Free energy of a spin-1/2 Heisenberg cluster of seven sites

Quantum spins a, b, c, d, e, f, g of size 1/2 have H = ΣJ S·S′ = a·b + a·c + b·d + b·f + c·d + c·f + 2 (a·d + b·c + e·g + f·g). With ħ and Boltzmann's constant 1, bound F = −T ln Z at T = 2.

Bounds are rounded outwards (lower ones down, upper ones up), and the gaps between them come from the printed numbers.

There are 2⁷ = 128 states. With X = S(S + 1) = 3/4, the means mₙ of Hⁿ over them are m₁ = 0, m₂ = ΣJ²XX′/3 = (6×(3/4)² + 4×4×(3/4)²)/3 = 33/8 and, with five triangles, abc, abd, acd, bcd and bcf, m₃ = (2/3)ΣΠ(JX) − ΣJ³XX′/6 = (2/3)(5×27/32) − (171/8)/6 = −3/4. Exact integer traces give the next ones as 1341/32, −1065/32, 73035/128, −132699/128.

Adding angular momenta, b·(a + d + f) ≥ −5/4, c·(a + d + f) ≥ −5/4, 2 a·d ≥ −3/2, 2 b·c ≥ −3/2 and 2 g·(e + f) ≥ −2, so H ≥ −15/2. Parallel spins give the ceiling 7/2.

Z/128 is the mean over the spectrum of φ(x) = exp(−(1/2)x), whose derivatives alternate in sign. A Gauss, Radau or Lobatto rule replaces the spectrum by a few weighted nodes with the same first K moments. It fixes none, one or both of those two ends as nodes, and the others are the roots of an orthogonal polynomial. By Hermite's remainder it overestimates Z if it has a node at −15/2, and otherwise underestimates it.
K = 2: Radau gives (11/161) φ(−15/2) + (150/161) φ(11/20) ≈ 2.905 + 0.708, so F ≥ −12.274.
   Radau gives (98/131) φ(−33/28) + (33/131) φ(7/2) ≈ 1.349 + 0.044, so F ≤ −10.366.
K = 3: Lobatto gives 0.021876 φ(−15/2) + 0.77385 φ(−42/59) + 0.20427 φ(7/2) ≈ 0.930 + 1.105 + 0.035, so F ≥ −11.160.
   Gauss, from the roots of 88x² + 16x − 363, gives 0.4776 φ((−4 − √8002)/44) + 0.5224 φ((−4 + √8002)/44) ≈ 1.381 + 0.198, so F ≤ −10.617.
K = 4: Radau, from the roots of 2978x² − 2099x − 10832, gives 0.0084226 φ(−15/2) + 0.5696 φ(−1.587) + 0.4220 φ(2.292) ≈ 0.3581 + 1.2595 + 0.1342, so F ≥ −10.826.
   Radau, from the roots of 1542x² + 3977x − 2004, gives 0.25145 φ(−3.0108) + 0.60712 φ(0.43165) + 0.14143 φ(7/2) ≈ 1.133 + 0.489 + 0.025, so F ≤ −10.701.
K = 5: Lobatto, from the roots of 36604x² + 65857x − 67894, gives 0.002832 φ(−15/2) + 0.32670 φ(−2.5318) + 0.54141 φ(0.73261) + 0.1291 φ(7/2) ≈ 0.1204 + 1.1586 + 0.3754 + 0.0224, so F ≥ −10.738.
   Gauss, from the roots of x³ + 0.91169x² − 9.9933x − 3.0107, gives 0.158499 φ(−3.5126) + 0.589135 φ(−0.29588) + 0.252366 φ(2.8968) ≈ 0.918 + 0.683 + 0.059, so F ≤ −10.717.
K = 6: Radau, from the roots of x³ + 0.062211x² − 9.3946x + 0.079124, gives 0.001191 φ(−15/2) + 0.21284 φ(−3.1005) + 0.5668 φ(0.008423) + 0.2192 φ(3.030) ≈ 0.0506 + 1.0030 + 0.5644 + 0.0482, so F ≥ −10.726.
   Radau, from the roots of x³ + 3.639x² − 2.959x − 6.555, gives 0.093574 φ(−3.9684) + 0.4535 φ(−1.131) + 0.3437 φ(1.460) + 0.1092 φ(7/2) ≈ 0.6806 + 0.7983 + 0.1656 + 0.0190, so F ≤ −10.721.

Twenty traces took <0.01 s. Gaps are relative to −T ln 128 − F, which is 1.02 at the last row's midpoint.
K | F ≥ | F ≤ | gap
6 | −10.7253 | −10.7219 | 0.33%
7 | −10.72312 | −10.72261 | 0.050%
8 | −10.722793 | −10.722728 | 0.0064%
9 | −10.7227448 | −10.7227387 | 0.00060%
10 | −10.72274043 | −10.72273986 | 5.6×10⁻⁵%
For the lower bound at K = 6, the bond-by-bond floor −21/2 gives −10.7285, and the floor −5.01 from a certified diagonalization gives −10.7233.

The susceptibility has χT = tr M²e^(−H/T)/Z, with M = ΣSᶻ. The same rules bound that trace, on the spectrum weighted by M², and it is divided by the opposite bound on Z. The mean of M² over all states is ΣX/3 = 7/4, that of M²H is (2/9)ΣJXX′ = 7/4, and higher powers of H give 261/32, 557/32, 10381/128, 3103/16. With K = 12:
T | F ≥ | F ≤ | χT ≥ | χT ≤
8 | −39.076 | −39.075 | 1.539 | 1.540
4 | −19.926 | −19.925 | 1.347 | 1.348
2 | −10.723 | −10.722 | 1.027 | 1.028
1 | −6.742 | −6.741 | 0.614 | 0.615
1/2 | −5.459 | −5.455 | 0.308 | 0.317